19 free fermions in a polyomino of 14 squares

· · · A · ·
· B C D E F
G H I J K ·
· L M · N ·

A to N are unit squares. Spinless fermions fill the lowest 19 levels λₙ of the continuum −∇² in their union, which has hard walls. Bound each level and the total energy. Which level is sin πx sin πy?

Bounds are rounded outwards (lower ones down, upper ones up). Gaps and percentages come from the printed bounds.

With area 14, the Li–Yau bound on the sum is 2π×19²/14 ≥ 162.0. Cutting the region into rectangles, and freeing each side that isn't entirely wall, lowers every level. A rectangle's levels are π² times the sum of (half-waves/length)² along x and y:

piece | size | hard on | levels/π²
A | 1×1 | left, right, top | 1 + (1/2)² = 5/4; too high: 1 + (3/2)² = 13/4
BCHILM | 2×3 | bottom, top | 0 + (1/3)² = 1/9; (1/2)² + (1/3)² = 13/36; 0 + (2/3)² = 4/9; (1/2)² + (2/3)² = 25/36; 0 + 1 = 1; 1 + (1/3)² = 10/9; (1/2)² + 1 = 5/4; 1 + (2/3)² = 13/9; too high: 0 + (4/3)² = 16/9
DJ | 1×2 | bottom | 0 + (1/4)² = 1/16; 0 + (3/4)² = 9/16; 1 + (1/4)² = 17/16; 0 + (5/4)² = 25/16; 1 + (3/4)² = 25/16; too high: 1 + (5/4)² = 41/16
EK | 1×2 | top | 0 + (1/4)² = 1/16; 0 + (3/4)² = 9/16; 1 + (1/4)² = 17/16; 0 + (5/4)² = 25/16; 1 + (3/4)² = 25/16; too high: 1 + (5/4)² = 41/16
F | 1×1 | right, bottom, top | (1/2)² + 1 = 5/4; too high: (3/2)² + 1 = 13/4
G | 1×1 | left, bottom, top | (1/2)² + 1 = 5/4; too high: (3/2)² + 1 = 13/4
N | 1×1 | left, right, bottom | 1 + (1/2)² = 5/4; too high: 1 + (3/2)² = 13/4

Hard partitions raise every level:

piece | size | levels/π²
A, F, G, N | 1×1 | 1 + 1 = 2; too high: 1 + 2² = 5
BCDEHIJK | 4×2 | (1/4)² + (1/2)² = 5/16; (1/2)² + (1/2)² = 1/2; (3/4)² + (1/2)² = 13/16; (1/4)² + 1 = 17/16; (1/2)² + 1 = 5/4; 1 + (1/2)² = 5/4; (3/4)² + 1 = 25/16; (5/4)² + (1/2)² = 29/16; 1 + 1 = 2; (1/4)² + (3/2)² = 37/16; (1/2)² + (3/2)² = 5/2; (3/2)² + (1/2)² = 5/2; (5/4)² + 1 = 41/16; too high: (3/4)² + (3/2)² = 45/16
LM | 2×1 | (1/2)² + 1 = 5/4; 1 + 1 = 2; too high: (3/2)² + 1 = 13/4

Crouzeix–Raviart levels μₙ on triangles of diameter at most h give 1/λₙ ≤ 1/μₙ + (0.1893h)² (Liu). This proves λ₂₁ ≥ 25.2, which lets the Lehmann–Goerisch method turn 20 piecewise polynomial Ritz functions into lower bounds. Level by level, there are four lower bounds and two upper ones:

n | ≥ cut | ≥ enclosing 6×4 box | ≥ Liu | ≥ Lehmann | ≤ Ritz | ≤ partitioned
1 | 0.61 | 0.89 | 2.31 | 2.3414 | 2.3415 | 3.09
2 | 0.61 | 1.71 | 3.71 | 3.7513 | 3.7514 | 4.94
3 | 1.09 | 2.74 | 6.02 | 6.0858 | 6.0859 | 8.02
4 | 3.56 | 3.08 | 7.10 | 7.1965 | 7.1967 | 10.49
5 | 4.38 | 3.56 | 8.37 | 8.5233 | 8.5234 | 12.34
6 | 5.55 | 4.93 | 9.62 | 9.7727 | 9.7728 | 12.34
7 | 5.55 | 5.00 | 10.85 | 11.0087 | 11.0088 | 12.34
8 | 6.85 | 5.82 | 12.08 | 12.2726 | 12.2728 | 15.43
9 | 9.86 | 6.64 | 12.22 | 12.3941 | 12.3943 | 17.89
10 | 10.48 | 6.85 | 13.87 | 14.1024 | 14.1026 | 19.74
11 | 10.48 | 7.47 | 14.65 | 14.8640 | 14.8641 | 19.74
12 | 10.96 | 8.01 | 15.64 | 15.8841 | 15.8842 | 19.74
13 | 12.33 | 9.32 | 16.37 | 16.6670 | 16.6672 | 19.74
14 | 12.33 | 9.93 | 17.78 | 18.0935 | 18.0937 | 19.74
15 | 12.33 | 10.14 | 19.14 | 19.4713 | 19.4725 | 19.74
16 | 12.33 | 10.48 | 19.35 | 19.7391 | 19.7393 | 22.83
17 | 12.33 | 10.96 | 21.12 | 21.6023 | 21.6033 | 24.68
18 | 14.25 | 12.33 | 21.74 | 22.2014 | 22.2025 | 24.68
19 | 15.42 | 12.33 | 23.20 | 23.7670 | 23.7715 | 25.30

Below, bracketing sums the cut and partitioned columns, and the finer Liu row and the last row sum theirs. The other rows are separate runs. Rows with a polynomial degree use Lehmann–Goerisch and Ritz, on meshes that are plain or graded towards the re-entrant corners. Liu's totals are compared with the last upper bound.

method | size | total ≥ | total ≤ | gap/upper | time
bracketing | 7 and 6 pieces | 161 | 313 | 49% | –
Liu, h = 0.50 | 314 edges | 206.3 | – | 21% | 60 ms
Liu, h = 0.13 | 5288 edges | 255.1 | – | 1.8% | 0.6 s
degree 2 | 91 functions | no bound, as Ritz value 20 is 29.48 | 288.0 | – | 8 ms
degree 3 | 220 functions | 240 | 262 | 8.4% | 20 ms
degree 3, graded | 934 functions | 254.4 | 260.3 | 2.3% | 60 ms
degree 5, graded | 4706 functions | 259.738 | 259.749 | 0.0042% | 0.3 s

The function sin πx sin πy vanishes on every grid line, so 2π² = 19.739… is an exact level. Only the enclosure of λ₁₆ contains it, so it is that level, and simple. It has 14 nodal domains, where Courant's theorem allows 16.